Sums of squares for the gap of a qutrit chain with a matrix-product ground state

On an infinite chain with the states |0⟩, |1⟩, |2⟩, Ω has amplitudes ⋯A(s₁)A(s₂)⋯, where
A(0) = [[1,−1], [3,1]]
A(1) = [[2,2], [−1,−1]]
A(2) = [[1,−3], [−1,−1]]
In H = Σhᵢ, each h projects 2 adjacent sites on the kernel of their density matrix in Ω. Bound the bulk gap Δ.

All bounds are rounded outwards (lower ones down, upper ones up). The percentage width comes from the printed bounds, as does the percentage after “at least”, which is rounded down.

The entries of A(s₁)A(s₂) give the 2-site states that occur in Ω:
(1,1): −2|00⟩ + 3|01⟩ + 2|02⟩ + 8|10⟩ + 2|11⟩ − 8|20⟩ + 5|21⟩ + 4|22⟩
(1,2): −2|00⟩ + 3|01⟩ − 2|02⟩ + 2|11⟩ − 8|12⟩ − 4|20⟩ + 5|21⟩
(2,1): 6|00⟩ + 5|01⟩ + 2|02⟩ − 4|10⟩ − |11⟩ − 4|20⟩ − |21⟩
(2,2): −2|00⟩ + 5|01⟩ − 10|02⟩ − |11⟩ + 4|12⟩ − |21⟩ + 4|22⟩
They span 4 of 9 dimensions. Products of length 2 span all 2×2 matrices and 3 sites have exactly 4 zero-energy states. So on any longer stretch those differ only by their end indices, and Ω is the infinite chain's only one. The range of h is the orthogonal complement, spanned by these vectors:
|00⟩ − 2|01⟩ − |02⟩ − |10⟩ + |12⟩ − |20⟩ + 2|21⟩
|01⟩ + |02⟩ − |10⟩ + |12⟩ + 2|20⟩ + 3|21⟩ + |22⟩
|10⟩ − 4|11⟩ − |12⟩
2|00⟩ + |01⟩ − |02⟩ + 3|10⟩ − |12⟩ + |20⟩ − |21⟩ − 2|22⟩
|00⟩ − 2|01⟩ − |10⟩ − |12⟩ + 4|22⟩

The transfer map E(X) = ΣA(s)XA(s)ᵀ is [[6,0,0,14], [0,−2,−2,0], [0,−2,−2,0], [11,5,5,3]] on X₁₁,X₁₂,X₂₁,X₂₂. From (x + 8)(x + 4)x(x − 17) = 0 its top eigenvalue is λ = 17, with left eigenvector L = [[21,5], [5,21]] and right R = diag(14, 11). The next in modulus is −8, so the correlation length is 1.33.

One site has density matrix [[3712,−472,−96], [−472,2125,−428], [−96,−428,3088]]/8925. A single mode Σₓe^(ikx)(Oₓ − ⟨O⟩)Ω is orthogonal to Ω, so Δ is at most its energy f/S, where f and S are the Fourier sums over all x of ⟨O₀†HOₓ⟩ and of the connected Cₓ = ⟨O₀†Oₓ⟩. Cₓ and S come from unrounded values:
O | ⟨O⟩ | C₀, C₁, C₂ | f | k | S | Δ ≤
|0⟩⟨0| | 0.416 | 0.243, −0.0915, 0.0287 | 0.236 − 0.0805 cos k | π | 0.518 | 0.612
|0⟩⟨1| | −0.0529 | 0.235, 0.0179, −0.00823 | 0.2358 + 0.08064 cos k | 2π/3 | 0.2374 | 0.824
|0⟩⟨2| | −32/2975 | 0.346, −0.0310, 0.0114 | 0.433 + 0.0124 cos k | π | 0.450 | 0.935
|1⟩⟨0| | −0.0529 | 0.413, 0.0179, −0.00823 | 0.510 + 0.0964 cos k | 2π/3 | 0.415 | 1.12
|1⟩⟨1| | 5/21 | 80/441, −320/7497, 0.0100 | 0.2174 − 0.04452 cos k | π | 80/273 | 0.894
|1⟩⟨2| | −0.0480 | 0.344, −0.0591, 0.0180 | 0.474 − 0.0712 cos k | π | 0.537 | 1.02
|2⟩⟨0| | −32/2975 | 0.416, −0.0310, 0.0114 | 0.586 + 0.00620 cos k | π | 0.520 | 1.12
|2⟩⟨1| | −0.0480 | 0.236, −0.0591, 0.0180 | 0.27074 − 0.055472 cos k | π | 0.42919 | 0.761
|2⟩⟨2| | 0.346 | 0.226, −0.0643, 0.0352 | 0.240 − 0.00241 cos k | π | 0.494 | 0.491
Optimizing a plane wave of one tensor B that replaces the A's on 1, 2, 3, 4, 5 sites (8, 24, 72, 216, 648 parameters, 2 s) gives Δ ≤ 0.120, 0.1061, 0.10558, 0.10555, 0.10555 at k = π.

Lower bounds. Let εₘ be the least nonzero level of m consecutive terms with open ends. Terms more than 1 apart commute, so their products are ≥ 0, and ‖h‖ ≤ 1. Squaring the block and adding its translates, as Knabe did, then gives Δ ≥ (mεₘ − 1)/(m − 1), which no length below makes positive. More flexibly, a semidefinite program makes Σᵢⱼhᵢhⱼ/(m − |i − j|) − γΣhᵢ/m + Y⊗1 − 1⊗Y ≥ 0 on the block, where Y acts on the excited states of m − 1 terms, within each class of strings that they connect. Over all translates Y cancels and only distant products are missing, so H² ≥ γH and Δ ≥ γ.
m | largest matrix | εₘ ≥ | unknowns in Y | γ | seconds
2 | 27 | 0.2532 | 15 | fails (≈ −0.23) | 0.01
3 | 81 | 0.2033 | 276 | 0.0762 | 0.09
4 | 243 | 0.1694 | 3003 | 0.10483 | 9.7

What mattered at m = 3. Each version of that inequality is limited by a worst block state (uncertified), whose products at distance 0, 1, … add up to about the best γ, in units of its energy. With Y = 0 it has 6, 52, 42% of its energy on successive terms, whereas Y forces equal shares.
version | products by distance | γ
Y = 0 | 1.000, −1.160, 0.032 | none
no products beyond distance 1 | 1.000, −1.148 | none
full | 1.0000, −0.9770, 0.0532 | 0.0762

So 0.10483 ≤ Δ ≤ 0.10555, a width of 0.68% of the upper bound. The level ε₄ exceeds Δ by at least 60%. A ring of 9 sites has gap 0.127 (uncertified), but these bounds are for the infinite chain.